Temple's bound by hand for the lowest Pᵉ level of charges −3, −1, +12 with masses 8, 1, 20

Particles 1, 2 and 3 have charges −3, −1, +12 and masses 8, 1, 20, and move in continuous space. With ħ = 1,
H = p₁²/16 + p₂²/2 + p₃²/40 − 36/r₁ − 12/r₂ + 3/r₁₂,
where r₁ and r₂ are measured from particle 3 and p₃ = −p₁ − p₂.
The Pᵉ sector has L = 1 and even parity. It has no s orbitals, so its continuum starts at E∞ = −925.71428571…, the 2p energy of the pair (1, 3), whose reduced mass is 40/7. Enclose its lowest level E₁ with a single exponential, relative to the binding energy B = E∞ − E₁.

Bounds are rounded outwards (lower ones down, upper ones up). Gaps and the final percentages come from the printed numbers.

Removing the recoil. Particle 3's kinetic energy and a share of particle 1's attraction form a hydrogenic problem, with no s wave in this sector, so p₃²/40 − 10.3/r₁ ≥ −20 × 10.3²/8. That leaves an atom with a fixed centre:
H ≥ H′ = p₁²/16 + p₂²/2 − 25.7/r₁ − 12/r₂ + 3/r₁₂ − 265.225

The next level. Removing the positive term 3/r₁₂ lowers the first levels to −943.715 (2p2p), −933.715 (2p3p) and −930.215 (2p4p). On 2p2p and 2p3p, r₁₂ has the matrix D ≈ [0.4175, −0.1472; −0.1472, 1.042], and by Cauchy–Schwarz 1/r₁₂ is at least the operator that is D⁻¹ on them and 0 elsewhere (Bazley's projection). Adding 3D⁻¹ to their energies gives [−936.153, 1.068; 1.068, −930.685], with eigenvalues −936.354 and −930.484. 2p4p and the higher states stay put, so, rounding down, E₂ ≥ −930.49. With no level in between, (H − E₁)(H + 930.49) ≥ 0, which is Temple's E₁ ≥ ⟨H⟩ − σ²/(−930.49 − ⟨H⟩) for a state with ⟨H⟩ < −930.49 and variance σ².

An uncorrelated function. Take φ = A exp(−102.8r₁ − 2.2r₂), with wⱼ = xⱼ + iyⱼ, A = w₁z₂ − z₁w₂ and θᵢ the angle at particle i:
Hφ/φ = −927.227 − 0.02/r₁ − 7.38/r₂ + 3/r₁₂ − 11.308 cos θ₃.
Here ⟨1/r₁⟩ = 51.4, ⟨1/r₂⟩ = 1.1, ⟨1/r₁₂⟩ ≈ 1.0995 and ⟨cos θ₃⟩ = 0, so ⟨H⟩ ≈ −927.2270 − 1.0280 − 8.1180 + 3.2985 = −933.0745, which rounds up to −933.074. Also ⟨1/r₁₂²⟩ ≈ 1.6111, ⟨1/r₁²⟩ = 264196/75, ⟨1/(r₁r₁₂)⟩ ≈ 56.523, ⟨1/r₂²⟩ = 121/75, ⟨1/(r₂r₁₂)⟩ ≈ 1.6112, ⟨cos² θ₃⟩ = 0.2 and ⟨cos θ₃/r₁₂⟩ ≈ 0.0078172. The covariances of 1/r₁, 1/r₂, 1/r₁₂ and cos θ₃ are
[881, 0, 0.00870, 0; 0, 0.403, 0.402, 0; 0.00870, 0.402, 0.402, 0.00782; 0, 0, 0.00782, 0.200].
Weighted by the coefficients in Hφ/φ, the diagonal gives 0.4 + 21.9 + 3.6 + 25.6 and the cross terms −18.3, so σ² ≈ 33.2. Subtracting 33.2/2.584 gives −946.0 ≤ E₁ ≤ −933.074.

A correlated function. Take φ = A exp(−102.8r₁ − 3.2r₂ − 1.2r₁₂):
Hφ/φ = −930.872 − 0.02/r₁ − 5.28/r₂ + 5.7/r₁₂ − 15.42 cos θ₁ − 3.84 cos θ₂ − 16.448 cos θ₃.
Here ⟨1/r₁⟩ ≈ 51.41864, ⟨1/r₂⟩ ≈ 2.198912, ⟨1/r₁₂⟩ ≈ 2.197098, ⟨cos θ₁⟩ ≈ 0.03107194, ⟨cos θ₂⟩ ≈ 0.9981861 and ⟨cos θ₃⟩ ≈ 0.01165198, so ⟨H⟩ ≈ −930.872000 − 1.028373 − 11.610255 + 12.523459 − 0.479129 − 3.833035 − 0.191652 = −935.490985, which rounds up to −935.4909. The covariances of 1/r₁, 1/r₂, 1/r₁₂, cos θ₁, cos θ₂ and cos θ₃ are
[881.04, 0.018569, 0.049517, −0.31894, 0.030948, −0.11960; 0.018569, 1.6087, 1.5907, 0.030948, −0.0037616, −4.3910e-5; 0.049517, 1.5907, 1.6011, −1.1658e-4, −0.0037450, 0.030948; −0.31894, 0.030948, −1.1658e-4, 0.19992, −7.2859e-5, −0.19934; 0.030948, −0.0037616, −0.0037450, −7.2859e-5, 2.5953e-5, −7.3184e-5; −0.11960, −4.3910e-5, 0.030948, −0.19934, −7.3184e-5, 0.20004].
Weighted by the coefficients in Hφ/φ, the diagonal gives 0.3524 + 44.8480 + 52.0197 + 47.5363 + 0.0004 + 54.1182 and the cross terms −197.8991, so σ² ≈ 0.976. Subtracting 0.976/5.0009 gives −935.687 ≤ E₁ ≤ −935.4909.

For scale, a separate calculation with 111 Hylleraas terms gives −935.4931747 ≤ E₁ ≤ −935.4931670, whose upper end gives B ≈ 9.78. These are several choices of exp(−αr₁ − βr₂ + γr₁₂), some tuned on a coarse grid:
choice | α, β, γ | E₁ ≤ | σ² | E₁ ≥ | gap/B
hydrogenic | 720/7, 40/7, 0 | −934.311 | 187.7 | −983.5 | 5.0
tuned for ⟨H⟩ at γ = 0 | 102.8, 4.2, 0 | −935.363 | 90.2 | −953.9 | 1.9
tuned for Temple at γ = 0 | 102.8, 2.2, 0 | −933.074 | 33.2 | −946.0 | 1.3
tuned for ⟨H⟩ | 102.8, 3.2, −1.15 | −935.492 | 1.053 | −935.703 | 0.022
tuned for Temple | 102.8, 3.2, −1.2 | −935.4909 | 0.976 | −935.687 | 0.020
exact cusps | 720/7, 40/7, 4/3 | −934.920 | 431.7 | −1032.4 | 10

One more term, ψ = (1 + t f) A exp(−102.8r₁ − 3.2r₂ − 1.2r₁₂), with t chosen for the lower bound:
f | t | E₁ ≤ | σ² | E₁ ≥ | gap/B
r₁r₂ cos θ₃ | 0.041 | −935.491 | 0.933 | −935.678 | 0.019
(r₁ − r₂)² | 0.035 | −935.492 | 0.777 | −935.648 | 0.016
r₁r₂ | −0.057 | −935.4909 | 0.838 | −935.659 | 0.017
r₁ | −0.035 | −935.4909 | 0.847 | −935.661 | 0.017
r₂ | 0.064 | −935.492 | 0.934 | −935.679 | 0.019
r₂² | 0.1 | −935.489 | 0.891 | −935.668 | 0.018
The table leaves out f = r₁₂, r₁₂² and (r₁₂ − r₂), each of which removes under 3% of the lower bound's error. For f = (r₁ − r₂)², in Lehmann's form, E₁ ≥ −930.49 + ‖(H + 930.49)ψ‖²/⟨ψ|H + 930.49|ψ⟩ ≈ −930.49 − (25.986 + 7.7700t + 164.02t²)/(5.0010 + 3.6736t + 0.41324t²), which at t = 0.035 is at least −935.648.

Measured from −935.4931670, that function's upper bound is 0.012% of B higher and its lower bound 1.6% lower, against 84% without repulsion. Bazley's small matrix itself gives E₁ ≥ −936.36, which is 8.9% lower.